Proving the ground-state spin of a seven-site cluster with 10 bonds as the repulsion varies

The seven sites have one orbital each, and the 10 bonds are 1–2–3–4–5–6, 1–4, 1–5, 1–7, 2–7 and 4–7. The Hamiltonian is H = −t Σ hᵢⱼ + U Σ nᵢ↑nᵢ↓, where hᵢⱼ = Σσ (c†ᵢσ cⱼσ + h.c.) hops along a bond. Here t = 1, so energies are in units of t.

E(S) is the finite model's lowest energy with six electrons and total spin S. Which spin is lowest at each point of 6 ≤ U ≤ 24?

Lower bounds are rounded down, intervals where the spin is proved are rounded inwards, and those that contain a crossing outwards. Percentages come from the printed intervals.

The one-electron levels are −3.203, −1.132, −0.307, 0, 0.707, 1.717 and 2.218, so six free electrons close a shell below a gap of 0.307. Values on a grid prove nothing in between, but each E is a minimum of functions linear in U, and so is concave. It therefore lies above the chord through any two lower bounds, between their points, and below the straight line ⟨H(U)⟩ of any one trial state, whose slope is that state's number of doubly occupied sites. The lower bounds below come from verified Cholesky factorizations (the numbers of multiplets are 490 for S = 0 and 588 for S = 1; 2.2 s in all), and the lines from the lowest state at each point, rounded upwards.

U | E(0) ≥ | line above E(0) | E(1) ≥ | line above E(1) | other spins ≥
6 | −5.2761 | −7.0095 + 0.289U | −5.2340 | −6.9471 + 0.2856U | −4.5875
7 | −5.0137 | −6.68 + 0.2381U | −4.9765 | −6.6005 + 0.2321U | −4.3922
8 | −4.7962 | −6.3848 + 0.1986U | −4.7657 | −6.2966 + 0.1914U | −4.2319
10 | −4.4591 | −5.8865 + 0.1428U | −4.4433 | −5.7986 + 0.1356U | −3.9869
11 | −4.3267 | −5.6766 + 0.1228U | −4.3179 | −5.5944 + 0.1161U | −3.8918
12 | −4.2124 | −5.4886 + 0.1064U | −4.2099 | −5.414 + 0.1004U | −3.8101
14 | −4.0260 | −5.1679 + 0.0816U | −4.0341 | −5.1115 + 0.077U | −3.6774
16 | −3.8813 | −4.9062 + 0.0641U | −3.8974 | −4.8688 + 0.0608U | −3.5744
20 | −3.6739 | −4.5107 + 0.0419U | −3.6993 | −4.5064 + 0.0404U | −3.4256
24 | −3.5342 | −4.2322 + 0.0291U | −3.5632 | −4.2507 + 0.0287U | −3.3234

The lines above E(1) from U = 20 and 24 meet at U ≈ 21.855, at a height of −3.6235. The nearest rival chord, under E(0), is at −3.6091 there and clears both ends too, so S = 1 on that whole interval. Between U = 10 and 8, the chord under E(1) minus the line −5.8865 + 0.1428U above E(0) goes from 0.0152 to −0.0216, which gives S = 0 from 10 down to 9.18. Between U = 20 and 16, the chord under E(0) minus the line −4.5064 + 0.0404U above E(1) goes from 0.0245 to −0.0213, which gives S = 1 from 20 down to 17.87. The points were chosen one at a time, each near the middle of a stretch that was still open, skipping any where the two lowest E(S) nearly tie numerically at both ends. Using every interval's chords and the lines from its two ends, they decide this much:

point added | proved | share of the range left open
6 and 24 | S = 0 on (6, 6.21); S = 1 on (23.6, 24) | 97%
16 | S = 0 on (6, 6.26); S = 1 on (15.82, 16.84) and (22.12, 24) | 82%
12 | S = 0 on (6, 6.35) and (11.98, 12.06); S = 1 on (15.34, 16.84) and (22.12, 24) | 79%
8 | S = 0 on (6, 6.75), (7.15, 8.5) and (11.95, 12.06); S = 1 on (15.34, 16.84) and (22.12, 24) | 69%
20 | S = 0 on (6, 6.75), (7.15, 8.5) and (11.95, 12.06); S = 1 on (15.34, 17.64) and (17.87, 24) | 41%
10 | S = 0 on (6, 6.75), (7.15, 8.81), (9.18, 10.58) and (11.82, 12.06); S = 1 on (15.34, 17.64) and (17.87, 24) | 31%
14 | S = 0 on (6, 6.75), (7.15, 8.81), (9.18, 10.58) and (11.82, 12.1); S = 1 on (13.54, 17.64) and (17.87, 24) | 20%
11 | S = 0 on (6, 6.75), (7.15, 8.81) and (9.18, 12.1); S = 1 on (13.54, 17.64) and (17.87, 24) | 14%
7 | S = 0 on (6, 8.81) and (9.18, 12.1); S = 1 on (13.54, 17.64) and (17.87, 24) | 11%

The singlet and the triplet cross somewhere in 12.10 ≤ U ≤ 13.54. At U = 12 their lines' slopes are 0.1064 and 0.1004, so raising U favours the triplet.